Which occupied and virtual blocks of T1 and T2 matter: one C–C π bond and two C–H σ bonds of the molecule C=C=CNS with its C1–C2 bond stretched to 2.00 Å

The molecule C₃H₅NS (SMILES C=C=CNS, with its heavy atoms numbered from the left), with its C1–C2 bond stretched from 1.29 to 2.00 Å. Bond lengths in Å: C1–H6, C1–H7 1.08. We keep 6 electrons in 6 localized RHF/6-31G* orbitals, and freeze the other 40. Filled in the mean field: 1 = σ(C1–H6), 2 = σ(C1–H7), 3 = π(C1–C2). Empty: 4 = π*(C1–C2), 5 = σ*(C1–H6), 6 = σ*(C1–H7).

H = Σ h_pq E_pq + ½ Σ (pq|rs)(E_pq E_rs − δ_qr E_ps), where E_pq = a_p†a_q + b_p†b_q, and a and b annihilate up and down electrons. Our bounds are for this finite model, defined by these rounded integrals, with h_pq = h_qp, (pq|rs) = (qp|rs) = (rs|pq) and all others zero. Repulsion integrals under 12 were replaced by their mean field. All energies are in millihartree.
h11 = −2956, h22 = −2957, h33 = −2195, h44 = −1616, h55 = −2007, h66 = −2007, h12 = −147, h13 = 6, h15 = −322, h16 = −35, h23 = 5, h25 = −34, h26 = −322, h34 = −497, h45 = −3, h46 = −1, h56 = −35
(11|11) = 702, (11|22) = 395, (11|33) = 395, (11|44) = 296, (11|55) = 643, (11|66) = 395, (22|22) = 702, (22|33) = 395, (22|44) = 296, (22|55) = 395, (22|66) = 644, (33|33) = 408, (33|44) = 369, (33|55) = 378, (33|66) = 379, (44|44) = 488, (44|55) = 288, (44|66) = 288, (55|55) = 644, (55|66) = 393, (66|66) = 644
(13|13) = 32, (14|14) = 15, (15|15) = 154, (16|16) = 18, (23|23) = 32, (24|24) = 15, (25|25) = 18, (26|26) = 154, (34|34) = 121, (35|35) = 18, (36|36) = 18, (56|56) = 17
(11|15) = 16, (11|16) = −17, (11|25) = 32, (11|26) = 86, (11|34) = 120, (22|15) = 86, (22|16) = 32, (22|25) = −17, (22|26) = 16, (22|34) = 120, (33|12) = 13, (33|15) = 77, (33|26) = 77, (33|34) = 59, (33|56) = −14, (44|15) = 54, (44|26) = 54, (44|34) = −70, (44|56) = −13, (55|15) = −17, (55|16) = −15, (55|25) = 27, (55|26) = 88, (55|34) = 112, (66|15) = 88, (66|16) = 27, (66|25) = −15, (66|26) = −17, (66|34) = 112
(12|15) = 13, (12|26) = 13, (13|14) = 22, (13|23) = 18, (13|24) = 13, (13|35) = 20, (13|45) = 15, (14|23) = 13, (14|35) = 14, (15|26) = 36, (15|34) = 35, (15|56) = −15, (16|56) = 13, (23|24) = 22, (23|36) = 20, (23|46) = 15, (24|36) = 14, (25|56) = 12, (26|34) = 36, (26|56) = −15, (35|45) = 13, (36|46) = 13

We want the energy E of the lowest singlet to within 0.15, using only some blocks of the three-index conditions. A block takes each factor from one class of the mean field's orbitals: occupied (o), {1,2,3}; virtual (v), {4,5,6}. The variational 2-RDM (two-electron reduced density matrix) lower bound, or bootstrap, is a semidefinite program. Its unknowns are the one- and two-body moments (expectation values), and it minimizes ⟨H⟩ under conditions that the true state meets. The moments that it finds, the minimizer, need not be those of any state. They can be taken real, and averaged over spin rotations. We start with the sum rules ⟨N⟩ = 6, ⟨E_pq N⟩ = 6⟨E_pq⟩ and ⟨S²⟩ = 0, and with ⟨O†O⟩ ≥ 0 for every O that removes two electrons (the P condition), adds two (Q) or moves one (G). At each step we try further conditions, shortlist them, and from that list keep the cheapest that meets the target, or else the cheapest that gains at least two thirds as much as the best. A new block can be a matrix of its own, or share one with other blocks, which adds the entries between them. If it joins the last matrix that we kept, we count only the rise in cost.

For orbital 1, say, α1 = a1†a1, β1 = b1†b1, α1′ = 1 − α1, n1 = E11, m1 = 2 − n1, S1 is its spin, and z1 and d1 project on zero and double occupation. A configuration lists the number of electrons in each orbital. The upper bound comes from a trial state, here the lowest singlet eigenvector, at −9858.604. Its main configurations, with their weights rounded down, are 222000 89.5%, 220200 6.4%, 221100 1.9%, 022020 0.66%, 202002 0.65%, 211101 0.24%. Numbers are computed in floating point unless they are called proved. Proved bounds are rounded outwards. Unproved energies and gains can be off by 1 in their last digit, as we round them so that they add up. Working uses the printed numbers, an expectation value given without working uses the unrounded moments, and a 0 may be a small number rounded.

Step 1. P, Q and G give −9863.127, which leaves a gap of 4.523. We show a few of the moments, rounded, in units of 10⁻⁴. We mostly pick ones that differ a lot from the trial state's, or that a test below depends on.
moment | meaning | trial state | minimizer
d6 | σ*(C1–H7) doubly occupied | 75 | 94
n4 | electrons in π*(C1–C2) | 1556 | 1632
n5n6 | electrons in σ*(C1–H6) times electrons in σ*(C1–H7) | 11 | 70
E51² | a pair from σ(C1–H6) to σ*(C1–H6) | −1707 | −1845
E62² | a pair from σ(C1–H7) to σ*(C1–H7) | −1700 | −1838
E65² | a pair from σ*(C1–H6) to σ*(C1–H7) | 28 | 93
E32E64 | electrons from σ(C1–H7) to π(C1–C2) and from π*(C1–C2) to σ*(C1–H7) | −337 | −418
Against the trial state, the minimizer changes the terms of H that move no electrons by +5.94. Among the others, it saves most on moving a pair from σ(C1–H6) to σ*(C1–H6) (−2.13), then a pair from σ(C1–H7) to σ*(C1–H7) (−2.12), then a pair from π(C1–C2) to π*(C1–C2) (−1.21).
With K = n4 + n5 + n6 electrons excited, ⟨K(K − 1)⟩/⟨K⟩ would be 1 for double excitations alone. It is 0.95 in the trial state and 1.13 in the minimizer, whose excitations come in larger bunches.

To find the numbered tests, we scan thousands of simple three-index inequalities at the minimizer, and pick a few that it breaks, favouring short ones with a large estimated gain.

Erdahl's T2 condition is ⟨O†O + OO†⟩ ≥ 0 for any sum O of products of a creator followed by two annihilators. The three-body terms cancel.
(1) This tests the amplitude for moving two electrons from σ(C1–H7) and π*(C1–C2) to π(C1–C2) and σ*(C1–H7) with the T2 operators u = b6†a2a6, v = b5†a2a5 and w = b4†a3a6, writing (u,v) for ⟨u†v + vu†⟩.
(u,u) = ⟨α2α6β6′ + α2′α6′β6⟩ = ⟨½ n6 − d6 + ⅔ S2·S6⟩ = ½(203) − 94 + ⅔(−6) = 3.5
(v,v) = ⟨α2α5β5′ + α2′α5′β5⟩ = ⟨½ n5 − d5 + ⅔ S2·S5⟩ = ½(204) − 95 + ⅔(−4) ≈ 4.3
(w,w) = ⟨α3β4′α6 + α3′β4α6′⟩ = ⟨½ n6 + ¼ m3n4 − ¼ m3n6 − ¼ n4n6 + ⅓ S3·S4 + ⅓ S3·S6 + ⅓ S4·S6⟩ = ½(203) + ¼(3016) − ¼(118) − ¼(104) + ⅓(−165) + ⅓(7) + ⅓(−17) ≈ 742
(u,v) = ⟨−a5†b6†b5a6⟩ = ⟨⅔ S5·S6⟩ = ⅔(8) ≈ 5.3
(u,w) = ⟨−a3†b6†b4a2⟩ = ⟨−⅓ E32E64 − ⅙ E62E34⟩ = −⅓(−418) − ⅙(203) = 105.5
(v,w) = 0
For O = 10u − 2v − w, (O,O) = 100(3.5) + 4(4.3) + 742 − 40(5.3) − 20(105.5) + 4(0) ≈ −1213, which is impossible. The trial state gives 356.

(2) This tests the amplitude for moving a pair from σ*(C1–H6) to σ*(C1–H7) with the T2 operators u = E56a2 and v = E65a2.
(u,u) = ⟨n6 + ½ m2n5 − ½ m2n6 − ½ n5n6 − 2 S5·S6⟩ = 203 + ½(58) − ½(389) − ½(70) − 2(8) = −13.5, which is already impossible
(v,v) = ⟨n5 − ½ m2n5 + ½ m2n6 − ½ n5n6 − 2 S5·S6⟩ = 204 − ½(58) + ½(389) − ½(70) − 2(8) = 318.5
(u,v) = ⟨E65²⟩ = 93
For O = 4u − v, (O,O) = 16(−13.5) + 318.5 − 8(93) = −641.5, which is impossible. The trial state gives 476.

T1 is like T2, but for products of three annihilators.
A condition's cost is its number of Lagrange multipliers: one for an equation or inequality, and r(r + 1)/2 for each spin block with r rows, which makes 2034 for P, Q and G. Its least eigenvalue is that of its matrix at the current minimizer, in the moments' units, with a row for each distinct product of operators. Its gain is the rise in the bound when we add it and solve again.
condition | cost | least eigenvalue | gain
T1 on ooo | 37 | 9008 | 0.000
T1 on oov | 423 | −19 | 1.475
T1 on ovv | 423 | −21 | 1.767
T1 on vvv | 37 | 9001 | 0.000
T2 on o†oo | 423 | −8.5 | 0.038
T2 on o†ov | 1863 | −22 | 1.243
T2 on o†vv | 423 | 8991 | 0.000
T2 on v†oo | 423 | 8987 | 0.000
T2 on v†ov | 1863 | −25 | 1.652
T2 on v†vv | 423 | −9.4 | 0.113
We keep T1 on ovv, and the gap falls to 2.756.

Step 2.
moment | meaning | trial state | minimizer
m3 | holes in π(C1–C2) | 1557 | 1658
n4 | electrons in π*(C1–C2) | 1556 | 1665
m1n5 | holes in σ(C1–H6) times electrons in σ*(C1–H6) | 329 | 362
E43 | an electron from π(C1–C2) to π*(C1–C2) | −1389 | −1463
E31E54 | electrons from σ(C1–H6) to π(C1–C2) and from π*(C1–C2) to σ*(C1–H6) | −335 | −436
⟨K(K − 1)⟩/⟨K⟩ is 1.12, against 0.95 in the trial state.

(3) This tests the amplitude for moving a pair from σ(C1–H6) to σ(C1–H7) with the T1 operators u = a1b1a5, v = a1a2b6 and w = a2b2a5.
(u,u) = ⟨α1β1α5 + α1′β1′α5′⟩ = ⟨½ n5 + z1 − ½ m1n5⟩ = ½(199) + 84 − ½(362) = 2.5
(v,v) = ⟨α1α2β6 + α1′α2′β6′⟩ = ⟨½ n6 + ¼ m1m2 − ¼ m1n6 − ¼ m2n6 + ⅓ S1·S2 − ⅓ S1·S6 − ⅓ S2·S6⟩ = ½(197) + ¼(60) − ¼(73) − ¼(360) + ⅓(−9) − ⅓(5) − ⅓(−5) = 2.25
(w,w) = ⟨α2β2α5 + α2′β2′α5′⟩ = ⟨½ n5 + z2 − ½ m2n5⟩ = ½(199) + 84 − ½(74) = 146.5
(u,v) = ⟨−a2†b6†b1a5⟩ = ⟨−⅙ E21E65 − ⅓ E61E25⟩ = −⅙(−7) − ⅓(−7) = 3.5
(u,w) = ⟨a2†b2†b1a1⟩ = ⟨½ E21²⟩ = ½(66) = 33
(v,w) = ⟨a1†b6†b2a5⟩ = ⟨⅙ E12E65 + ⅓ E62E15⟩ = ⅙(−62) + ⅓(121) = 30
For O = 5u + 5v − 2w, (O,O) = 25(2.5) + 25(2.25) + 4(146.5) + 50(3.5) − 20(33) − 20(30) ≈ −380, which is impossible. The trial state gives 345.

(4) This tests the amplitude for moving a pair from π(C1–C2) to π*(C1–C2) with the T2 operators u = b5†a1a5, v = b4†a3a5 and w = b3†a4a5.
(u,u) = ⟨α1α5β5′ + α1′α5′β5⟩ = ⟨½ n5 − d5 + ⅔ S1·S5⟩ = 11
(v,v) = ⟨α3β4′α5 + α3′β4α5′⟩ = ⟨½ n5 + ¼ m3n4 − ¼ m3n5 − ¼ n4n5 + ⅓ S3·S4 + ⅓ S3·S5 + ⅓ S4·S5⟩ = 737
(w,w) = ⟨β3′α4α5 + β3α4′α5′⟩ = ⟨1 − ½ m3 − ½ n4 − ½ n5 + ¼ m3n4 + ¼ m3n5 + ¼ n4n5 + ⅓ S3·S4 + ⅓ S3·S5 + ⅓ S4·S5⟩ = 8988
(u,v) = ⟨−a3†b5†b4a1⟩ = ⟨−⅓ E31E54 − ⅙ E51E34⟩ = 110
(u,w) = ⟨−a4†b5†b3a1⟩ = ⟨−⅓ E41E53 − ⅙ E51E43⟩ = 316
(v,w) = ⟨−a4†b4†b3a3⟩ = ⟨−½ E43²⟩ = 2475
For O = 19u − 6v + w, (O,O) = 361(11) + 36(737) + 8988 − 228(110) + 38(316) − 12(2475) = −3281, which is impossible. The trial state gives 609.

From here on we list a block on its own only if its least eigenvalue is negative, and among the six lowest for single blocks. We try only a few shared matrices: up to five that add a block to the last matrix that we kept and, from step 3, up to two that pair new blocks of the other type, T1 or T2. Where there are more to choose from, we compare their least eigenvalues, and favour low ones. We solve with 12 conditions, and list 7.
condition | cost | least eigenvalue | gain
T1 on oov | 423 | −11 | 0.279
T2 on o†ov | 1863 | −14 | 0.391
T2 on v†ov | 1863 | −12 | 0.593
T2 on v†vv | 423 | −4.1 | 0.052
T1 on ovv and ooo in one matrix | 262 | −14 | 0.781
T1 on ovv and oov in one matrix | 1233 | −19 | 0.970
T1 on ovv and vvv in one matrix | 262 | −9.8 | 0.142
We keep T1 on ovv and ooo in one matrix, and the gap falls to 1.975.

Step 3.
moment | meaning | trial state | minimizer
d6 | σ*(C1–H7) doubly occupied | 75 | 86
m2n5 | holes in σ(C1–H7) times electrons in σ*(C1–H6) | 15 | 73
m2n6 | holes in σ(C1–H7) times electrons in σ*(C1–H7) | 327 | 355
n5n6 | electrons in σ*(C1–H6) times electrons in σ*(C1–H7) | 11 | 78
E43 | an electron from π(C1–C2) to π*(C1–C2) | −1389 | −1431

(5) This tests the spins and occupations of π*(C1–C2), σ*(C1–H6) and σ*(C1–H7) with the T2 operators u = b5†a4a5 and v = b6†a4a6.
(u,u) = ⟨α4α5β5′ + α4′α5′β5⟩ = ⟨½ n5 − d5 + ⅔ S4·S5⟩ = ½(200) − 86 + ⅔(−26) ≈ −3.3, which is already impossible
(v,v) = ⟨α4α6β6′ + α4′α6′β6⟩ = ⟨½ n6 − d6 + ⅔ S4·S6⟩ = ½(198) − 86 + ⅔(−26) ≈ −4.3, which is already impossible
(u,v) = ⟨−a5†b6†b5a6⟩ = ⟨⅔ S5·S6⟩ = ⅔(5) ≈ 3.3
For O = u − v, (O,O) = −3.3 + (−4.3) − 2(3.3) = −14.2, which is impossible. The trial state gives 8.5.

(6) This tests the amplitude for moving a pair from σ(C1–H6) to σ(C1–H7) with the T1 operators u = a2b2a6, v = a1a2b5 and w = a1b1a6.
(u,u) = ⟨α2β2α6 + α2′β2′α6′⟩ = ⟨½ n6 + z2 − ½ m2n6⟩ = ½(198) + 81 − ½(355) = 2.5
(v,v) = ⟨α1α2β5 + α1′α2′β5′⟩ = ⟨½ n5 + ¼ m1m2 − ¼ m1n5 − ¼ m2n5 + ⅓ S1·S2 − ⅓ S1·S5 − ⅓ S2·S5⟩ = ½(200) + ¼(62) − ¼(357) − ¼(73) + ⅓(−11) − ⅓(−6) − ⅓(5) ≈ 4.7
(w,w) = ⟨α1β1α6 + α1′β1′α6′⟩ = ⟨½ n6 + z1 − ½ m1n6⟩ = ½(198) + 82 − ½(73) = 144.5
(u,v) = ⟨a6†b2†b5a1⟩ = ⟨⅙ E21E65 + ⅓ E61E25⟩ = ⅙(−8) + ⅓(−7) ≈ −3.7
(u,w) = ⟨a2†b2†b1a1⟩ = ⟨½ E21²⟩ = ½(67) = 33.5
(v,w) = ⟨−a6†b1†b5a2⟩ = ⟨−⅙ E12E65 − ⅓ E62E15⟩ = −⅙(−63) − ⅓(120) = −29.5
For O = 3u − 2v − w, (O,O) = 9(2.5) + 4(4.7) + 144.5 − 12(−3.7) − 6(33.5) + 4(−29.5) ≈ −89, which is impossible. The trial state gives 77.

We solve with 12 conditions, and list 8.
condition | cost | least eigenvalue | gain
T1 on oov | 423 | −8.4 | 0.218
T2 on o†ov | 1863 | −5.1 | 0.069
T2 on v†ov | 1863 | −12 | 0.278
T2 on v†vv | 423 | −7.4 | 0.102
T1 on ovv, ooo and oov in one matrix | 1458 | −23 | 1.097
T1 on ovv, ooo and vvv in one matrix | 327 | −8.6 | 0.182
T2 on o†ov and v†ov in one matrix | 7371 | −17 | 0.730
T2 on o†vv and v†ov in one matrix | 3987 | −16 | 0.544
The last addition has raised the gain of T2 on v†vv from 0.052 to 0.102. We keep T1 on ovv, ooo and oov in one matrix, and the gap falls to 0.878.

Step 4. The unit is now 10⁻⁵.
moment | meaning | trial state | minimizer
d5 | σ*(C1–H6) doubly occupied | 759 | 809
m1n6 | holes in σ(C1–H6) times electrons in σ*(C1–H7) | 155 | 378
n5n6 | electrons in σ*(C1–H6) times electrons in σ*(C1–H7) | 114 | 366
S4·S5 | spin correlation of π*(C1–C2) and σ*(C1–H6) | −185 | −212
E51E43 | electrons from σ(C1–H6) to σ*(C1–H6) and from π(C1–C2) to π*(C1–C2) | −5186 | −5850
Against the trial state, the minimizer changes the terms of H that move no electrons by +1.77. Among the others, it saves most on moving two electrons from σ(C1–H6) and π(C1–C2) to π*(C1–C2) and σ*(C1–H6) (−0.46), then two electrons from σ(C1–H7) and π(C1–C2) to π*(C1–C2) and σ*(C1–H7) (−0.45), then an electron from σ(C1–H6) to σ(C1–H7) (−0.36).

(7) This tests the spins and occupations of σ(C1–H6), π*(C1–C2) and σ*(C1–H6) with the T2 operators u = b5†a4a5, v = b1†a1a4 and w = b3†a3a4.
(u,u) = ⟨α4α5β5′ + α4′α5′β5⟩ = ⟨½ n5 − d5 + ⅔ S4·S5⟩ = ½(1918) − 809 + ⅔(−212) ≈ 8.7
(v,v) = ⟨α1β1′α4 + α1′β1α4′⟩ = ⟨½ m1 − z1 + ⅔ S1·S4⟩ = ½(1908) − 787 + ⅔(16) ≈ 178
(w,w) = ⟨α3β3′α4 + α3′β3α4′⟩ = ⟨½ m3 − z3 + ⅔ S3·S4⟩ = ½(15709) − 6577 + ⅔(−1531) ≈ 257
(u,v) = ⟨a1†b5†b1a5⟩ = ⟨−⅔ S1·S5⟩ = −⅔(−80) ≈ 53
(u,w) = ⟨a3†b5†b3a5⟩ = ⟨−⅔ S3·S5⟩ = −⅔(17) ≈ −11.3
(v,w) = ⟨−a1†b3†b1a3⟩ = ⟨⅔ S1·S3⟩ = ⅔(−211) ≈ −141
For O = 4u − 2v − w, (O,O) = 16(8.7) + 4(178) + 257 − 16(53) − 8(−11.3) + 4(−141) ≈ −213, which is impossible. The trial state gives 427.

We solve with 10 conditions, and list 6.
condition | cost | least eigenvalue | gain
T2 on o†ov | 1863 | −0.68 | 0.001
T2 on v†ov | 1863 | −12 | 0.015
T2 on v†vv | 423 | −8.4 | 0.002
T1 on ovv, ooo, oov and vvv in one matrix | 552 | −62 | 0.112
T2 on o†ov and o†vv in one matrix | 3987 | −50 | 0.118
T2 on o†vv and v†ov in one matrix | 3987 | −48 | 0.164
The last addition has cut the gain of T2 on o†ov from 0.069 to 0.001. We keep T1 on ovv, ooo, oov and vvv in one matrix, and the gap falls to 0.766.

Step 5.
moment | meaning | trial state | minimizer
d5 | σ*(C1–H6) doubly occupied | 759 | 795
m2n5 | holes in σ(C1–H7) times electrons in σ*(C1–H6) | 155 | 357
n5n6 | electrons in σ*(C1–H6) times electrons in σ*(C1–H7) | 114 | 308
S4·S5 | spin correlation of π*(C1–C2) and σ*(C1–H6) | −185 | −214
E51E43 | electrons from σ(C1–H6) to σ*(C1–H6) and from π(C1–C2) to π*(C1–C2) | −5186 | −5816

(8) This tests the amplitude for moving two electrons from σ(C1–H6) and π*(C1–C2) to π(C1–C2) and σ*(C1–H6) with the T2 operators u = b5†a4a5, v = b1†a1a4 and w = b1†a3a5.
(u,u) = ⟨α4α5β5′ + α4′α5′β5⟩ = ⟨½ n5 − d5 + ⅔ S4·S5⟩ = 15
(v,v) = ⟨α1β1′α4 + α1′β1α4′⟩ = ⟨½ m1 − z1 + ⅔ S1·S4⟩ = 183
(w,w) = ⟨β1′α3α5 + β1α3′α5′⟩ = ⟨½ m3 − ¼ m1m3 + ¼ m1n5 − ¼ m3n5 + ⅓ S1·S3 + ⅓ S1·S5 + ⅓ S3·S5⟩ = 8333
(u,v) = ⟨a1†b5†b1a5⟩ = ⟨−⅔ S1·S5⟩ = 53
(u,w) = ⟨−a3†b5†b1a4⟩ = ⟨−⅙ E31E54 − ⅓ E51E34⟩ = −97
(v,w) = ⟨a3†a5†a4a1⟩ = ⟨⅙ E31E54 − ⅙ E51E34⟩ = −946
For O = 19u − 10v − w, (O,O) = 361(15) + 100(183) + 8333 − 380(53) − 38(−97) + 20(−946) = −3326, which is impossible. The trial state gives 8429.

We solve with 8 conditions, and list 3.
condition | cost | least eigenvalue | gain
T2 on v†ov | 1863 | −0.38 | 0.000
T2 on v†oo and v†ov in one matrix | 3987 | −55 | 0.159
T2 on o†ov and o†vv in one matrix | 3987 | −44 | 0.140
We keep T2 on v†oo and v†ov in one matrix, and the gap falls to 0.607.

Step 6. The unit is now 10⁻⁴.
moment | meaning | trial state | minimizer
m3 | holes in π(C1–C2) | 1557 | 1574
n4 | electrons in π*(C1–C2) | 1556 | 1573
n5n6 | electrons in σ*(C1–H6) times electrons in σ*(C1–H7) | 11 | 21
E51E43 | electrons from σ(C1–H6) to σ*(C1–H6) and from π(C1–C2) to π*(C1–C2) | −519 | −566
E62E43 | electrons from σ(C1–H7) to σ*(C1–H7) and from π(C1–C2) to π*(C1–C2) | −537 | −586

We solve with 8 conditions, and list 4.
condition | cost | least eigenvalue | gain
T2 on v†oo, v†ov and o†oo in one matrix | 2934 | −1.0 | 0.021
T2 on v†oo, v†ov and o†ov in one matrix | 7209 | −1.4 | 0.067
T2 on v†oo, v†ov and o†vv in one matrix | 2934 | −1.5 | 0.043
T2 on v†oo, v†ov and v†vv in one matrix | 2934 | −0.29 | 0.011
We keep T2 on v†oo, v†ov and o†ov in one matrix, and the gap falls to 0.540.

Step 7.
moment | meaning | trial state | minimizer
m3 | holes in π(C1–C2) | 1557 | 1575
n4 | electrons in π*(C1–C2) | 1556 | 1575
m1m2 | holes in σ(C1–H6) times holes in σ(C1–H7) | 13 | 22
E51E43 | electrons from σ(C1–H6) to σ*(C1–H6) and from π(C1–C2) to π*(C1–C2) | −519 | −564
E62E43 | electrons from σ(C1–H7) to σ*(C1–H7) and from π(C1–C2) to π*(C1–C2) | −537 | −583
Against the trial state, the minimizer changes the terms of H that move no electrons by +1.27. Among the others, it saves most on moving two electrons from σ(C1–H7) and π(C1–C2) to π*(C1–C2) and σ*(C1–H7) (−0.33), then two electrons from σ(C1–H6) and π(C1–C2) to π*(C1–C2) and σ*(C1–H6) (−0.32), then an electron from π(C1–C2) to π*(C1–C2) (−0.31).

We solve with 6 conditions, and list 3.
condition | cost | least eigenvalue | gain
T2 on v†oo, v†ov, o†ov and o†oo in one matrix | 4635 | −4.6 | 0.129
T2 on v†oo, v†ov, o†ov and o†vv in one matrix | 4635 | −2.5 | 0.051
T2 on v†oo, v†ov, o†ov and v†vv in one matrix | 4635 | −1.7 | 0.196
We keep T2 on v†oo, v†ov, o†ov and v†vv in one matrix, and the gap falls to 0.344.

We stop here, at our limit of seven steps.

T2′ extends T2 by letting each of its two squares add its own single annihilators, on any of the same orbitals, to O.
These seven additions cost 18526, and fall short of the target. Leaving out each matrix in turn would lose 0.074 and 0.422. For comparison, P, Q and G would leave 0.766 with all of T1 at a cost of 2695, or 0.070 with all of T2′ at a cost of 30201.

For the conditions that we kept, the Lagrange multipliers write H as a constant plus terms with nonnegative expectation values (a sum-of-squares certificate, too long to print). Rounding them and the trial state, checking in exact arithmetic and rounding the result outwards proves −9858.949 ≤ E ≤ −9858.604.
Evaluating the certificate in the trial state shows where the remaining gap is, rounded so as to add up: 0.030 in P, 0.074 in Q, 0.058 in G, 0.065 in T1 on ovv, ooo, oov and vvv in one matrix and 0.117 in T2 on v†oo, v†ov, o†ov and v†vv in one matrix.